Torsional levels of ethyl thiocyanate

Let φ be the C–C–S–C dihedral angle of ethyl thiocyanate (SMILES CCSC#N). In cm⁻¹, on 2π-periodic functions,

H = −(d/dφ)F(d/dφ) + V, F = 1.02 + 0.2 cos φ + 0.15 cos 2φ + 0.05 cos 3φ,
V = 461 − 63 cos φ + 106 cos 2φ + 365 cos 3φ + 21 cos 4φ.

V was fitted to MP2/def2-TZVP energies along a relaxed scan (rms error 0.8 cm⁻¹), and F to the inverse reduced moment of inertia; the rounded numbers define H. Let E₀ < E₁ < … be the levels whose states are even in φ. Bound the ground level E₀ and the spacings above it, and find what they prove about the shape of ethyl thiocyanate. All claims are about this model, not about experiment.

Bounds, including derived ones, the tabulated min U and any figure marked "at least" or "at most", are rounded outwards (lower ones down, upper ones up). Percentages come from the printed numbers.

Between 0° and 180°, V peaks at 0° (890.0) and 123° (798.7). The well at 61° has V = 0.571 and V″ = 3685.28, so its harmonic quantum is √(2·0.988473·3685.28) = 85.356 and its harmonic ground level 43.249. The well at 180° has V = 286.000 and V″ = 2462.00, so its harmonic quantum is √(2·0.920000·2462.00) = 67.306 and its harmonic ground level 319.653.

For any S(φ), Barta's inequality with exp S gives E₀ ≥ min U, where U = V − (FS′)′ − FS′². A cosine series S makes U a polynomial in cos φ, whose minimum is checked by Sturm's theorem.

S = 16 cos φ − 8.2 cos 2φ gives U ≈ 222.6 + 185.4 cos φ + 182.8 cos 2φ + 128.8 cos 3φ + 144.8 cos 4φ − 5.1 cos 5φ + 3.5 cos 6φ + 3.4 cos 7φ, with the minima 25.2 at 60° and 30.8 at 137°.

S = 7.59 cos φ − 4.296 cos 2φ − 3.297 cos 3φ gives a U with the minima 42.167 at 55°, 42.166 at 68° and 291 at 180°.

S = 15.651 cos φ − 9.458 cos 2φ − 1.218 cos 3φ − 0.5636 cos 4φ gives a U with the minima 42.404 at 55°, 42.404 at 67° and 42.423 at 140°.

cosines in S | best min U found | distance to the upper bound 42.888689, relative to the zero-point energy 42.3 | time
1 | 0.5 | 100% | 90 ms
2 | 25.2 | 42% | 100 ms
3 | 42.16 | 1.7% | 100 ms
4 | 42.40 | 1.2% | 200 ms
6 | 42.844 | 0.11% | 400 ms
8 | 42.8836 | 0.012% | 800 ms
12 | 42.88838 | 0.00073% | 1.7 s

Excited levels need another argument. Keep cos mφ for m ≤ M. Within the omitted waves H ≥ 0.86m², and only the first 4 of them couple back, so a finite matrix bounds every level from below. That floor passes E₄ only from m ≈ √(319.1/0.86) = 19.3. The upper ends are Ritz values, and the results after this table use M = 42. Rows that would repeat the one above are left out.

M | E₀ | E₄ | time
6 | [−63, 73] | [104, 625] | 5 ms
12 | [21, 45] | [181, 400] | 9 ms
18 | [42.828, 42.917] | [247, 320] | 10 ms
24 | [42.88848, 42.88885] | [319.133367, 319.133426] | 20 ms
30 | [42.888688, 42.888689] | [319.133412, 319.133413] | 30 ms

In this table Barta's bound with 4 cosines is passed at M = 18. The lowest harmonic level, 43.249, is too high by at least 0.36.

With E₁ in [126.0730, 126.0731], the spacing E₁ − E₀ is 83.184 to 83.185. The same truncation works in the other sector, where the bounds are subtracted before rounding. Among sin mφ, the lowest level is at most 2×10⁻⁹ above E₀. E₀ is about 755.8 below the lowest peak, at 123°.

Which levels belong to the well at 180°? A Ritz vector's residual, over the certified distance to the neighbouring levels, bounds the error in any probability (Davis–Kahan), here by 4×10⁻⁵. The weights from 123° to 180°, with its symmetric images, are:

level | energy | weight
E₀ | [42.888688, 42.888689] | ≤ 0.001
E₁ | [126.0730, 126.0731] | ≤ 0.001
E₂ | [207.0128, 207.0129] | ≤ 0.001
E₃ | [285.5864, 285.5865] | ≤ 0.001
E₄ | [319.133412, 319.133413] | ≥ 0.999

So E₄ is the first of these levels to lie mostly in that range, and it is below the well's rim, 798.7. That conformer of ethyl thiocyanate is 276.24 to 276.25 cm⁻¹ above the ground level. Against the well at 61°, the minima alone would say 285.43, and the harmonic levels 276.40.

Gaps and ratios use the printed bounds unless stated. Intermediate decimals and uncertified values are each rounded from full precision.